The best order of 8 unequal ions in a quartic well

8 classical particles move on the x axis: 4 of kind A (charge q = 3, trap energy 0.75x⁴), 3 of kind B (charge q = 4, trap energy x⁴) and 1 of kind C (charge q = 9, trap energy 2.25x⁴). A pair at distance r adds qq′/r. Find the order in the ground state, and enclose its energy E₀.

Bounds, including the cost of other orders, are rounded outwards (lower ones down, upper ones up), and the closest rival's energy down and its slack up. Percentages come from the printed bounds.

In a fixed order each pair energy is convex in x′ − x, so it lies above its tangent at trial positions, a constant force qq′/r². The particles then decouple. With G the net force on one from the others, minimizing qx⁴/4 − Gx gives E ≥ E_trial − Σ [qx⁴/4 − Gx + ¾(G⁴/q)^(1/3)] for that whole order. Take ABBBAACA at −2.469, −1.841, −1.188, −0.515, 0.116, 0.696, 1.549, 2.428. For each later particle, a row gives the distance, the pair energy and the force on that particle.
A₁ | 0.628, 19.1083, 30.427 | 1.281, 9.3677, 7.313 | 1.954, 6.1412, 3.143 | 2.585, 3.4816, 1.347 | 3.165, 2.8436, 0.898 | 4.018, 6.7198, 1.672 | 4.897, 1.8379, 0.375
B₂ | 0.653, 24.5023, 37.523 | 1.326, 12.0664, 9.1 | 1.957, 6.1318, 3.133 | 2.537, 4.73, 1.864 | 3.39, 10.6195, 3.133 | 4.269, 2.811, 0.658
B₃ | 0.673, 23.7741, 35.326 | 1.304, 9.2025, 7.057 | 1.884, 6.3694, 3.381 | 2.737, 13.1531, 4.806 | 3.616, 3.3186, 0.918
B₄ | 0.631, 19.0174, 30.139 | 1.211, 9.9092, 8.183 | 2.064, 17.4419, 8.451 | 2.943, 4.0775, 1.385
A₅ | 0.58, 15.5172, 26.754 | 1.433, 18.8416, 13.148 | 2.312, 3.8927, 1.684
A₆ | 0.853, 31.653, 37.108 | 1.732, 5.1963, 3
C₇ | 0.879, 30.7167, 34.945
particle | G | qx³ | slack
A₁ | −45.175 | −45.153 | 4.5×10⁻⁶
B₂ | −24.984 | −24.959 | 7.9×10⁻⁶
B₃ | −6.652 | −6.707 | 8.9×10⁻⁵
B₄ | −0.589 | −0.546 | 0.00028
A₅ | 0.09 | 0.005 | 0.011
A₆ | 0.972 | 1.011 | 0.00018
C₇ | 33.373 | 33.45 | 4.6×10⁻⁵
A₈ | 42.965 | 42.941 | 5.6×10⁻⁶
The rows' pair energies sum to 49.5001 + 60.861 + 55.8177 + 50.446 + 38.2515 + 36.8493 + 30.7167, and the trap adds 80.6146. The minimum for ABBBAACA is therefore in [403.045, 403.057].

trial for ABBBAACA | lower | upper | gap/E₀
equal spacing 0.7 from −2.65, matched to the equilibrium | 318 | 411 | 23%
equilibrium rounded to 0.1 | 376 | 404 | 6.9%
equilibrium rounded to 0.01 | 401.5 | 403.1 | 0.40%
equilibrium rounded to 0.001 | 403.045 | 403.057 | 0.0030%

The closest rival, ABBABACA, taken at −2.469, −1.841, −1.189, −0.579, 0.049, 0.692, 1.549, 2.428, has the unbalanced forces 0.0407, 0.0729, −0.1141, −0.0703, 0.0936, 0.0152, −0.0633, 0.0576, so it can't go below its energy less its slack, 403.1538 − 0.0170 = 403.1368. Certifying all 140 orders (up to reflection) at their equilibria, in interval arithmetic, took 0.2 s. The table has the lowest 14 and the highest two.
rank | order | spacings | E, at least
1 | ABBBAACA | 0.63, 0.65, 0.67, 0.63, 0.58, 0.85, 0.88 | 403.05673
2 | ABBABACA | 0.63, 0.65, 0.61, 0.63, 0.64, 0.86, 0.88 | 403.1538
3 | ABBAABCA | 0.63, 0.65, 0.61, 0.57, 0.64, 0.93, 0.88 | 403.313
4 | ABABBACA | 0.63, 0.59, 0.60, 0.69, 0.65, 0.86, 0.88 | 403.364
5 | AABBBACA | 0.56, 0.59, 0.67, 0.70, 0.65, 0.86, 0.88 | 403.384
6 | ABABABCA | 0.63, 0.59, 0.60, 0.63, 0.64, 0.93, 0.88 | 403.480
7 | AABBABCA | 0.56, 0.59, 0.66, 0.63, 0.64, 0.93, 0.88 | 403.494
8 | ACAAABBB | 0.88, 0.85, 0.57, 0.56, 0.61, 0.65, 0.67 | 403.494
9 | ACAABABB | 0.88, 0.85, 0.58, 0.63, 0.61, 0.59, 0.67 | 403.645
10 | AABABBCA | 0.56, 0.59, 0.60, 0.63, 0.71, 0.93, 0.88 | 403.680
11 | ACAABBAB | 0.88, 0.85, 0.58, 0.63, 0.67, 0.59, 0.61 | 403.698
12 | ABAABBCA | 0.63, 0.59, 0.54, 0.62, 0.71, 0.93, 0.88 | 403.710
13 | ACABAABB | 0.88, 0.85, 0.64, 0.62, 0.55, 0.59, 0.67 | 403.790
14 | ACABABAB | 0.88, 0.86, 0.64, 0.63, 0.61, 0.59, 0.61 | 403.800
139 | BAABCAAB | 0.61, 0.54, 0.62, 0.97, 0.85, 0.55, 0.61 | 407.58
140 | BAAACBAB | 0.61, 0.54, 0.56, 0.88, 0.94, 0.61, 0.62 | 407.64
The first equilibrium's energy is at most 403.05674. So 403.05673 ≤ E₀ ≤ 403.05674, and the ground state is ABBBAACA. Any inequivalent order costs at least 0.097 more, about 0.024% of E₀.